14 bosons on Haldane's sphere at 2l = 11 with gate-screened repulsion

N = 14 bosons share the 12 orbitals of one Landau level on a sphere, a finite shell with l = 11/2. That is one flux quantum below the value 2l = N − 2 of the Moore–Read ν = 1 state. With n_m the number of pairs of angular momentum 2l − m (m even), and Haldane's pseudopotentials V_m as coefficients,
H = 0.5674 n₀ + 0.0841 n₂ + 0.0409 n₄ + 0.0276 n₆ + 0.022 n₈ + 0.0197 n₁₀.
These are the rounded values for 1/r − 1/√(r² + 4) (in units of e²/εℓ) in the n = 0 Landau level, with r the chord in magnetic lengths ℓ and radius √(11/2). There is no neutralizing background. Bound the ground-state energy E.

Bounds are rounded outwards (lower ones down, upper ones up), and the certificate's constant down. Gaps come from the printed numbers, and the shares of the excess are rounded to sum to 100%.

The 6 numbers n_m ≥ 0 sum to 91. Spread evenly over the pair states they give 18.41, the mean energy of all 4,457,400 states. The occupations 300007000040 of the L_z orbitals give E ≤ 12.79. An unrestricted condensate (0.2 s) gives E ≤ 13.87. The best vector in 95,514 occupation states (7 s) gives E ≤ 10.39. Gaps to the best upper bound are given as shares of the 8.02 gained below that mean.

Minimizing ⟨H⟩ over mean n_m, under conditions that every state obeys, bounds E from below. The rank-k density multipole has the square G_k = 14 + 2 Σ R_k(m) n_m ≥ 0, where the 6j symbol in R_k(m) = 12(−1)^m{11/2 11/2 11−m; 11/2 11/2 k} makes it a polynomial in x = (11 − m)(12 − m)/71.5 − 1: R₁ = x, R₂ = (429 x² + 6 x − 143)/280.
With G₁ alone, the minimum 4.87 has n₂ = 455/17 and n₄ ≈ 64.24, where R₁ ≈ 0.259, −0.217 and G₁ = 0. Dually, with rounded multipliers, every V_m ≥ 0.0605 + 0.0908 R₁, and Σ R_k n_m ≥ −7, so E ≥ 91·0.0605 − 7·0.0908 ≥ 4.86.
With G₁ and G₂ alone, the minimum 5.95 has n₂ ≈ 62.73, n₄ = 455/81 and n₁₀ ≈ 22.65, where R₂ ≈ −0.403, −0.443, 0.916 and G₁ = G₂ = 0. Dually, again with rounded multipliers, every V_m ≥ 0.0747 + 0.0880 R₁ + 0.0333 R₂, so E ≥ 91·0.0747 − 7·0.1213 ≥ 5.94.
With G₁, …, G₃ alone, the minimum 9.13 has n₀ ≈ 7.65, n₂ ≈ 45.44, n₆ ≈ 25.05 and n₈ ≈ 12.85, where R₃ ≈ 0.363, −0.393, 0.408, −0.167 and G₁ = G₂ = G₃ = 0.
With G₁, …, G₄ alone, the minimum 9.17 has n₀ ≈ 7.74, n₂ ≈ 45.12, n₆ ≈ 26.87, n₈ ≈ 9.52 and n₁₀ ≈ 1.75, where R₄ ≈ 0.181, 0.055, −0.390, −0.176, 0.720 and G₁ = G₂ = G₃ = G₄ = 0.
Each row gives the bound, and the multipole that its minimum violates most, both from unrounded n_m.
conditions | E ≥ | gap | worst multipole | time
G_k, k ≤ 1 | 4.87 | 69% | G₂ = −65 | <1 ms
G_k, k ≤ 2 | 5.95 | 55% | G₃ = −70 | <1 ms
G_k, k ≤ 3 | 9.13 | 16% | G₄ = −2.3 | <1 ms
G_k, k ≤ 4 | 9.17 | 15% | all ≥ 0 | <1 ms
Onsager's choice, subtracting the potential's own multipole expansion, gives 7.91 (gap 31%).

A rounded certificate for the full linear program subtracts
0.136 G₁ + 0.115 G₂ + 0.058 G₃ + 0.014 G₄
from H, leaving the constant −4.5220 and pair energies ≥ 0.1497. So E ≥ 91·0.1497 − 4.5220 ≥ 9.10. The best trial state's excess of 1.29 over that sits, by unrounded values, in G₃ (37%), G₂ (23%), G₄ (19%), n₄ (13%) and G₁ (4%), with the other 4% in smaller terms. The unrounded certificate, which isn't printed, proves the stronger 9.17.

In all, 9.17 ≤ E ≤ 10.39, with the lower bound from the unrounded certificate.

The mean n_m at each optimum, and the structure factor from all the unrounded n_m (uncertified):
m | x | spread evenly | linear program | best trial
0 | 0.85 | 26.83 | 7.74 | 10.74
2 | 0.26 | 22.17 | 45.12 | 34.66
4 | −0.22 | 17.50 | 0 | 15.07
6 | −0.58 | 12.83 | 26.87 | 16.85
8 | −0.83 | 8.17 | 9.52 | 10.49
10 | −0.97 | 3.50 | 1.75 | 3.19
G_k/14 for k = 1, …, 11, linear program: 0, 0, 0, 0, 4.06, 4.32, 1.66, 0.96, 2.14, 2.74, 1.99.
Best trial: 0.02, 0.18, 0.58, 1.27, 2.79, 2.75, 2.24, 1.93, 2.04, 2.34, 2.12.

Adding ⟨H⟩ ≤ 10.39 and extremizing each quantity proves that every ground state has 7.73 ≤ ⟨n₀⟩ ≤ 11.13, 26.38 ≤ ⟨n₂⟩ ≤ 46.53, ⟨G₅⟩ ≤ 62.87 and G₁ ≤ 8.91. As L(L + 1) = 35.75 G₁, its angular momentum is L ≤ 17, out of a possible 77.